Bounding H² instead of H: eight Majorana fermions with four couplings

The γᵢ are Hermitian, with γᵢγⱼ + γⱼγᵢ = 2δᵢⱼ, and act on 16 states, of both fermion parities. A string is a Hermitian product such as iγ₁γ₂, and squares to 1. Enclose the lowest eigenvalue E₀ of
  (a) H = −3iγ₁γ₆ + 2γ₁γ₂γ₃γ₈ − 2γ₁γ₂γ₄γ₇ + 2γ₁γ₅γ₇γ₈
  (b) H = iγ₁γ₆ + 2γ₁γ₂γ₃γ₈ + 2γ₁γ₂γ₄γ₇ + γ₁γ₅γ₇γ₈
  (c) H = −iγ₁γ₆ − γ₁γ₂γ₃γ₈ + γ₁γ₂γ₄γ₇ − 2γ₁γ₅γ₇γ₈
  (d) H = 4iγ₁γ₆ + γ₁γ₂γ₃γ₈ + 4γ₁γ₂γ₄γ₇ − 3γ₁γ₅γ₇γ₈

Bounds are rounded outwards (lower ones down, upper ones up). Percentages come from the rounded numbers as printed.

(a) A sum Σ aP of mutually anticommuting strings squares to Σ a², so it is at least −√(Σ a²). Splitting the terms into such groups,
  −3iγ₁γ₆ − 2γ₁γ₂γ₄γ₇ ≥ −√(9 + 4) = −√13
  2γ₁γ₂γ₃γ₈ + 2γ₁γ₅γ₇γ₈ ≥ −4 (term by term)
and E₀ ≥ −4 − √13 ≥ −7.6056.

In H², only commuting pairs leave cross terms:
  2(2γ₁γ₂γ₃γ₈)(−2γ₁γ₂γ₄γ₇) = 8γ₃γ₄γ₇γ₈
  2(2γ₁γ₂γ₃γ₈)(2γ₁γ₅γ₇γ₈) = −8γ₂γ₃γ₅γ₇
  2(−2γ₁γ₂γ₄γ₇)(2γ₁γ₅γ₇γ₈) = −8γ₂γ₄γ₅γ₈
So H² = 21 + 8γ₃γ₄γ₇γ₈ − 8γ₂γ₃γ₅γ₇ − 8γ₂γ₄γ₅γ₈.

Grouping again,
  −8γ₂γ₃γ₅γ₇ − 8γ₂γ₄γ₅γ₈ + 8γ₃γ₄γ₇γ₈ ≤ 24 (term by term)
Thus H² ≤ 45 and E₀ ≥ −3√5 ≥ −6.7083.

For an upper bound, start from the uniform mixture with γ₁γ₂γ₄γ₇ = 1, γ₁γ₂γ₃γ₈ = γ₁γ₅γ₇γ₈ = −1. With c = cos θ and s = sin θ, U = exp(iθG/2) has U†PU = cP + i·sPG if P anticommutes with G. Apply U for
  G = γ₅γ₆γ₇γ₈, c₁ = 15/17, s₁ = −8/17
Only products of the fixed strings have nonzero means in the starting state, so ⟨iγ₁γ₆⟩ = −s₁ = 8/17, ⟨γ₁γ₂γ₃γ₈⟩ = ⟨γ₁γ₅γ₇γ₈⟩ = −c₁ = −15/17, ⟨γ₁γ₂γ₄γ₇⟩ = c₁ = 15/17. This gives ⟨H⟩ = −3·(8/17) + 2·(−15/17) − 2·(15/17) + 2·(−15/17) = −114/17 ≤ −6.7058.

Hence −6.7083 ≤ E₀ ≤ −6.7058, a gap of 0.037% of the trial energy's depth below the spectrum's mean (at 0). Numerically (uncertified) E₀ ≈ −6.70820, so the upper bound has all of the slack, but for rounding.

(b) Grouping the terms,
  iγ₁γ₆ + 2γ₁γ₂γ₄γ₇ ≥ −√(1 + 4) = −√5
  2γ₁γ₂γ₃γ₈ + γ₁γ₅γ₇γ₈ ≥ −3 (term by term)
and E₀ ≥ −3 − √5 ≥ −5.2361.

The cross terms are
  2(2γ₁γ₂γ₃γ₈)(2γ₁γ₂γ₄γ₇) = −8γ₃γ₄γ₇γ₈
  2(2γ₁γ₂γ₃γ₈)(γ₁γ₅γ₇γ₈) = −4γ₂γ₃γ₅γ₇
  2(2γ₁γ₂γ₄γ₇)(γ₁γ₅γ₇γ₈) = 4γ₂γ₄γ₅γ₈
So H² = 10 − 8γ₃γ₄γ₇γ₈ − 4γ₂γ₃γ₅γ₇ + 4γ₂γ₄γ₅γ₈.

Grouping again,
  −4γ₂γ₃γ₅γ₇ + 4γ₂γ₄γ₅γ₈ − 8γ₃γ₄γ₇γ₈ ≤ 16 (term by term)
Thus H² ≤ 26 and E₀ ≥ −√26 ≥ −5.0991.

For an upper bound, start from the uniform mixture with γ₁γ₂γ₄γ₇ = γ₁γ₂γ₃γ₈ = γ₁γ₅γ₇γ₈ = −1. Apply U for
  G = γ₂γ₄γ₆γ₇, c₁ = 40/41, s₁ = −9/41
Then ⟨iγ₁γ₆⟩ = s₁ = −9/41, ⟨γ₁γ₂γ₃γ₈⟩ = ⟨γ₁γ₂γ₄γ₇⟩ = ⟨γ₁γ₅γ₇γ₈⟩ = −c₁ = −40/41. This gives ⟨H⟩ = −9/41 + 2·(−40/41) + 2·(−40/41) − 40/41 = −209/41 ≤ −5.0975.

Hence −5.0991 ≤ E₀ ≤ −5.0975, a gap of 0.031% of the trial energy's depth below the spectrum's mean (at 0). Numerically E₀ ≈ −5.09902, so the upper bound has all of the slack, but for rounding.

(c) Grouping the terms,
  −iγ₁γ₆ − 2γ₁γ₅γ₇γ₈ ≥ −√(1 + 4) = −√5
  γ₁γ₂γ₄γ₇ − γ₁γ₂γ₃γ₈ ≥ −2 (term by term)
and E₀ ≥ −2 − √5 ≥ −4.2361.

The cross terms are
  2(−γ₁γ₂γ₃γ₈)(γ₁γ₂γ₄γ₇) = 2γ₃γ₄γ₇γ₈
  2(−γ₁γ₂γ₃γ₈)(−2γ₁γ₅γ₇γ₈) = −4γ₂γ₃γ₅γ₇
  2(γ₁γ₂γ₄γ₇)(−2γ₁γ₅γ₇γ₈) = −4γ₂γ₄γ₅γ₈
So H² = 7 + 2γ₃γ₄γ₇γ₈ − 4γ₂γ₃γ₅γ₇ − 4γ₂γ₄γ₅γ₈.

Grouping again,
  −4γ₂γ₃γ₅γ₇ − 4γ₂γ₄γ₅γ₈ + 2γ₃γ₄γ₇γ₈ ≤ 10 (term by term)
Thus H² ≤ 17 and E₀ ≥ −√17 ≥ −4.1232.

For an upper bound, start from the uniform mixture with γ₁γ₂γ₄γ₇ = −1, γ₁γ₂γ₃γ₈ = γ₁γ₅γ₇γ₈ = 1. Apply U for
  G = γ₂γ₄γ₆γ₇, c₁ = 40/41, s₁ = 9/41
Then ⟨iγ₁γ₆⟩ = s₁ = 9/41, ⟨γ₁γ₂γ₃γ₈⟩ = ⟨γ₁γ₅γ₇γ₈⟩ = c₁ = 40/41, ⟨γ₁γ₂γ₄γ₇⟩ = −c₁ = −40/41. This gives ⟨H⟩ = −9/41 − 40/41 − 40/41 − 2·(40/41) = −169/41 ≤ −4.1219.

Hence −4.1232 ≤ E₀ ≤ −4.1219, a gap of 0.032% of the trial energy's depth below the spectrum's mean (at 0). Numerically E₀ ≈ −4.12311, so the upper bound has all of the slack, but for rounding.

(d) Grouping the terms,
  4iγ₁γ₆ + 4γ₁γ₂γ₄γ₇ ≥ −√(16 + 16) = −4√2
  γ₁γ₂γ₃γ₈ − 3γ₁γ₅γ₇γ₈ ≥ −4 (term by term)
and E₀ ≥ −4 − 4√2 ≥ −9.6569.

The cross terms are
  2(γ₁γ₂γ₃γ₈)(4γ₁γ₂γ₄γ₇) = −8γ₃γ₄γ₇γ₈
  2(γ₁γ₂γ₃γ₈)(−3γ₁γ₅γ₇γ₈) = 6γ₂γ₃γ₅γ₇
  2(4γ₁γ₂γ₄γ₇)(−3γ₁γ₅γ₇γ₈) = −24γ₂γ₄γ₅γ₈
So H² = 42 − 8γ₃γ₄γ₇γ₈ + 6γ₂γ₃γ₅γ₇ − 24γ₂γ₄γ₅γ₈.

Grouping again,
  6γ₂γ₃γ₅γ₇ − 24γ₂γ₄γ₅γ₈ − 8γ₃γ₄γ₇γ₈ ≤ 38 (term by term)
Thus H² ≤ 80 and E₀ ≥ −4√5 ≥ −8.9443.

For an upper bound, start from the uniform mixture with γ₁γ₂γ₄γ₇ = γ₁γ₂γ₃γ₈ = −1, γ₁γ₅γ₇γ₈ = 1. Apply U for
  G = γ₂γ₄γ₆γ₇, c₁ = 15/17, s₁ = −8/17
Then ⟨iγ₁γ₆⟩ = s₁ = −8/17, ⟨γ₁γ₂γ₃γ₈⟩ = ⟨γ₁γ₂γ₄γ₇⟩ = −c₁ = −15/17, ⟨γ₁γ₅γ₇γ₈⟩ = c₁ = 15/17. This gives ⟨H⟩ = 4·(−8/17) − 15/17 + 4·(−15/17) − 3·(15/17) = −152/17 ≤ −8.9411.

Hence −8.9443 ≤ E₀ ≤ −8.9411, a gap of 0.036% of the trial energy's depth below the spectrum's mean (at 0). Numerically E₀ ≈ −8.94427, so the upper bound has all of the slack, but for rounding.